Pairing of 8 active spin-½ fermions in an evenly spaced ladder of 6-fold levels: quasi-spin bounds

The model keeps five levels at ε = 0, 1, 2, 3, 4 (in model units), with room for Ω = 3, 3, 3, 3, 3 time-reversed pairs. All 8 spin-½ fermions are paired (seniority 0). With p_j pairs in level j, and S₊ = Σ S_j₊ creating a pair in any state,
H = 2 p₂ + 4 p₃ + 6 p₄ + 8 p₅ − G S₊S₋, G = 0.4.
Bound the lowest energy E in this sector.

Bounds are rounded outwards (lower ones down, upper ones up), and the terms that go into them to the safe side. Gaps come from the printed numbers, unless stated otherwise.

The levels are quasi-spins 3/2, 3/2, 3/2, 3/2, 3/2, with S_j₊S_j₋ = p_j(Ω_j − p_j + 1). The Fermi sea p = (3, 1, 0, 0, 0) gives E ≤ 2 − 0.4·(3·1 + 1·3) = −0.4. The total quasi-spin is ≤ 15/2, so its Casimir gives S₊S₋ ≤ 4·12 = 48 and E ≥ 2 − 0.4·48 = −17.2. The state φ that attains 48 fills each level to 4/15, and has energy (4/15)·60 − 19.2 ≤ −3.20.

Schur complement. The state φ draws 4 of 15 places without replacement, so its energy variance is (4·11/14)·[360/15 − (60/15)²] ≤ 25.143. Orthogonal to φ the quasi-spin is ≤ 13/2, so S₊S₋ ≤ 3·11 and H ≥ 2 − 0.4·33 = −11.2. The lower root of (−3.2 − E)(−11.2 − E) = 25.143 gives E ≥ −13.62.

Cauchy–Schwarz. With weights w = 0.25, 0.24, 0.22, 0.16, 0.13 of sum 1, S₊S₋ ≤ Σ S_j₊S_j₋/w_j, so H ≥ Σ f_j(p_j) with convex f_j:
f₁ = −(0.4/0.25) p(4 − p), increments −4.80, −1.60, 1.60
f₂ = 2 p − (0.4/0.24) p(4 − p), increments −3.00, 0.33, 3.67
f₃ = 4 p − (0.4/0.22) p(4 − p), increments −1.45, 2.18, 5.82
f₄ = 6 p − (0.4/0.16) p(4 − p), increments −1.50, 3.50, 8.50
f₅ = 8 p − (0.4/0.13) p(4 − p), increments −1.23, 4.92, 11.08
The 4 smallest increments end at −1.50 (next: −1.45) and give p = (2, 1, 0, 1, 0), so E ≥ −6.4 − 3 + 0 − 1.5 + 0 ≥ −10.90.

Two-level pieces. Write H as a sum of four pieces, each with one step of the spectrum and a share of G, so that E is at least the sum of their minima. With q pairs above level k, a piece is tridiagonal in q, for two quasi-spins that Perron–Frobenius makes maximal.
k | piece | quasi-spins | q | lowest ≥
1 | 2 q − 0.136 S₊S₋ | 3/2, 6 | 1 to 4 | −1.368
2 | 2 q − 0.144 S₊S₋ | 3, 9/2 | 0 to 4 | −3.568
3 | 2 q − 0.1 S₊S₋ | 9/2, 3 | 0 to 4 | −3.140
4 | 2 q − 0.02 S₊S₋ | 6, 3/2 | 0 to 3 | −0.741
Piece 1 has diagonal (−0.04, 0.464, 1.512, 3.104) and off-diagonal −0.136·(√66, √120, √108). Shifted by 1.368, its pivots are 1.33, 0.913, 0.448, 0.017 > 0.
Piece 2 has diagonal (−1.728, −1.024, 0.256, 2.112, 4.544) and off-diagonal −0.144·(√108, √192, √210, 12). Shifted by 3.568, its pivots are 1.84, 1.33, 0.824, 0.392, 0.50 > 0.
Piece 4 has diagonal (−0.72, 1.34, 3.48, 5.7) and off-diagonal −0.02·(√108, √120, √66). Shifted by 0.741, its pivots are 0.0210, 0.0239, 2.21, 6.4 > 0.
Summing all four, E ≥ −8.82.

Barta. No off-diagonal element of H is positive, so E is at least the least local energy Hψ/ψ of any ψ > 0. With the amplitude Π x_j^p_j on each placement of the 4 pairs, Hψ/ψ = Σ 2ε_j p_j − G[4 + (Σ p_j/x_j)(Σ (Ω_j − p_j) x_j)]. For x = 1, 0.626, 0.454, 0.355, 0.292, the five lowest of the 65 fillings p and the highest are
(0, 0, 0, 3, 1): 26 − 0.4·(4 + 11.876·6.824) ≥ −8.02
(0, 0, 0, 1, 3): 30 − 0.4·(4 + 13.091·6.95) ≥ −8.00
(0, 0, 1, 3, 0): 22 − 0.4·(4 + 10.6534·6.662) ≥ −7.99
(0, 0, 0, 2, 2): 28 − 0.4·(4 + 12.4832·6.887) ≥ −7.99
(3, 1, 0, 0, 0): 2 − 0.4·(4 + 4.598·4.555) ≥ −7.98
(2, 0, 0, 0, 2): 16 − 0.4·(4 + 8.85·5.597) ≥ −5.42
So E ≥ −8.02.

The projected BCS state (S₁₊ + 0.66 S₂₊ + 0.45 S₃₊ + 0.34 S₄₊ + 0.27 S₅₊)⁴|0⟩/4! has a squared norm of about 16.4, the t⁴ coefficient of (1 + t)³ (1 + 0.4356 t)³ (1 + 0.2025 t)³ (1 + 0.1156 t)³ (1 + 0.0729 t)³. It has ⟨p⟩ ≈ 1.75, 1.07, 0.585, 0.355, 0.231 and, from unrounded values, Σ 2ε_j⟨p_j⟩ ≤ 8.46996 and ⟨S₊S₋⟩ ≥ 39.12619, so E ≤ 8.46996 − 0.4·39.12619 ≤ −7.1805. Barta's least and greatest local energies Hψ/ψ for a converged ψ > 0 (65 components, 20 ms) give −7.1898 ≤ E ≤ −7.1897, with ⟨p⟩ ≈ 1.76, 1.07, 0.591, 0.348, 0.224. That upper bound is a gain of 6.7897 on the sea, of which this projected state misses 0.14%.

The column G = 0.4 gives the gap from each lower bound above to −7.1897, as a share of that gain. The other two use their own gains, and retuned, unrounded bounds.
method | G = 0.1 | G = 0.4 | G = 1.6 | time
Casimir | 1483% | 147% | 24% | <1 ms
Schur | 1582% | 95% | 1.9% | <1 ms
Cauchy–Schwarz | 250% | 55% | 36% | 30 ms
two-level pieces | 289% | 24% | 1.1% | 50 ms
Barta | 143% | 12% | 0.46% | 30 ms